A waveguide of width 3 with two bulges

x | 0 | 1 | 2 | 6 | 8 | 11 | 12 | 14 | 20
ceiling | 3 | 2 | 3 | 5 | 2 | 3 | 1 | 4 | 3
floor | 0 | 0 | 0 | 0 | 0 | 0 | 0 | 0 | 0

Two hard walls run straight between these heights, and level beyond them. Bound the eigenvalues λₙ of −∇² below the continuum.

Bounds are rounded outwards (lower ones down, upper ones up), and all levels with the potential V are rounded down. Gaps and percentages come from the printed numbers.

The continuum's edge is π²/9 = 1.096623. A cross-section of width w costs at least V = π²/w², so the lowest level of −f″ + Vf is a lower bound. Trial states f(x) times the local transverse ground state instead see W = V + (π²(a² + ab + b²)/3 + (a − b)²/4)/w², where a and b are the floor's and ceiling's slopes. So every level of −f″ + Wf is an upper bound (Born–Huang).

x | w | a, b | Ww²
0 to 1 | 3 to 2 | 0, −1 | 4π²/3 + 1/4 = 13.41
1 to 2 | 2 to 3 | 0, 1 | 4π²/3 + 1/4 = 13.41
2 to 6 | 3 to 5 | 0, 1/2 | 13π²/12 + 1/16 = 10.75
6 to 8 | 5 to 2 | 0, −3/2 | 7π²/4 + 9/16 = 17.83
8 to 11 | 2 to 3 | 0, 1/3 | 28π²/27 + 1/36 = 10.26
11 to 12 | 3 to 1 | 0, −2 | 7π²/3 + 1 = 24.03
12 to 14 | 1 to 4 | 0, 3/2 | 7π²/4 + 9/16 = 17.83
14 to 20 | 4 to 3 | 0, −1/6 | 109π²/108 + 1/144 = 9.968

At the energy edge − κ², the solution that decays on the left starts with f′/f = κ. By Sturm, a level lies lower exactly if f has a node or ends with f′/f < −κ. In unit steps, integrate with each step's least V at κ = 0.67, and with its largest W at κ = 0.3. The integration carries unrounded values.

to x | w there | least V | f′/f | largest W | f′/f
1 | 2 | 1.097 | 0.670 | 3.352 | 1.438
2 | 3 | 1.097 | 0.670 | 3.352 | 1.527
3 | 7/2 | 0.806 | 0.501 | 1.195 | 0.699
4 | 4 | 0.617 | 0.312 | 0.878 | 0.326
5 | 9/2 | 0.487 | 0.107 | 0.672 | −0.037
6 | 5 | 0.395 | −0.152 | 0.531 | −0.635
7 | 7/2 | 0.395 | −0.514 | 1.456 | −0.544
8 | 2 | 0.806 | −0.710 | 4.459 | 1.700
9 | 7/3 | 1.813 | 0.304 | 2.566 | 1.280
10 | 8/3 | 1.388 | 0.725 | 1.885 | 0.983
11 | 3 | 1.097 | 0.684 | 1.443 | 0.734
12 | 1 | 1.097 | 0.674 | 24.029 | 4.8
13 | 5/2 | 1.579 | 0.917 | 17.834 | 4.1
14 | 4 | 0.617 | 0.460 | 2.853 | 1.452
15 | 23/6 | 0.617 | 0.293 | 0.678 | 0.411
16 | 11/3 | 0.672 | 0.245 | 0.741 | 0.082
17 | 7/2 | 0.734 | 0.266 | 0.814 | −0.114
18 | 10/3 | 0.806 | 0.332 | 0.897 | −0.258
19 | 19/6 | 0.888 | 0.424 | 0.994 | −0.366
20 | 3 | 0.984 | 0.526 | 1.108 | −0.415

The first ends above −0.67 with no node, so no level is below 0.6477. The second ends below −0.3, so λ₁ ≤ 1.007. These and finer steps give these levels, where with V only the first is a bound:

step | levels with V | with W
1 | 0.6589, 0.8320, 1.09138 | 1.0014, 1.0466
1/4 | 0.7312, 0.8853 | 0.9219, 0.9542
1/32 | 0.7559, 0.8999 | 0.8927, 0.9418

Cutting off a lead 1.5 widths down with a Robin wall of coefficient κ leaves a tail that costs at least its threshold minus κ². So λₙ is at least the smaller of that and the cut region's n-th level, which finite elements bound by Lehmann–Goerisch. The same functions, with tails that decay at the rate κ, give upper bounds. Binding is the edge minus the upper bound.

n | κ | lower | upper | binding/edge | gap/binding
1 | 0.5004 | 0.846118 | 0.846126 | 22.8% | 0.0032%
2 | 0.406 | 0.931676 | 0.931677 | 15.0% | 0.00061%

Neumann cuts at x = 0 and 20 leave level 3 at or above 1.266, so exactly two levels lie below the edge. Of the binding energies of the first two, in steps of 1/32, V gives 136% and 119%, and W gives 81% and 94%.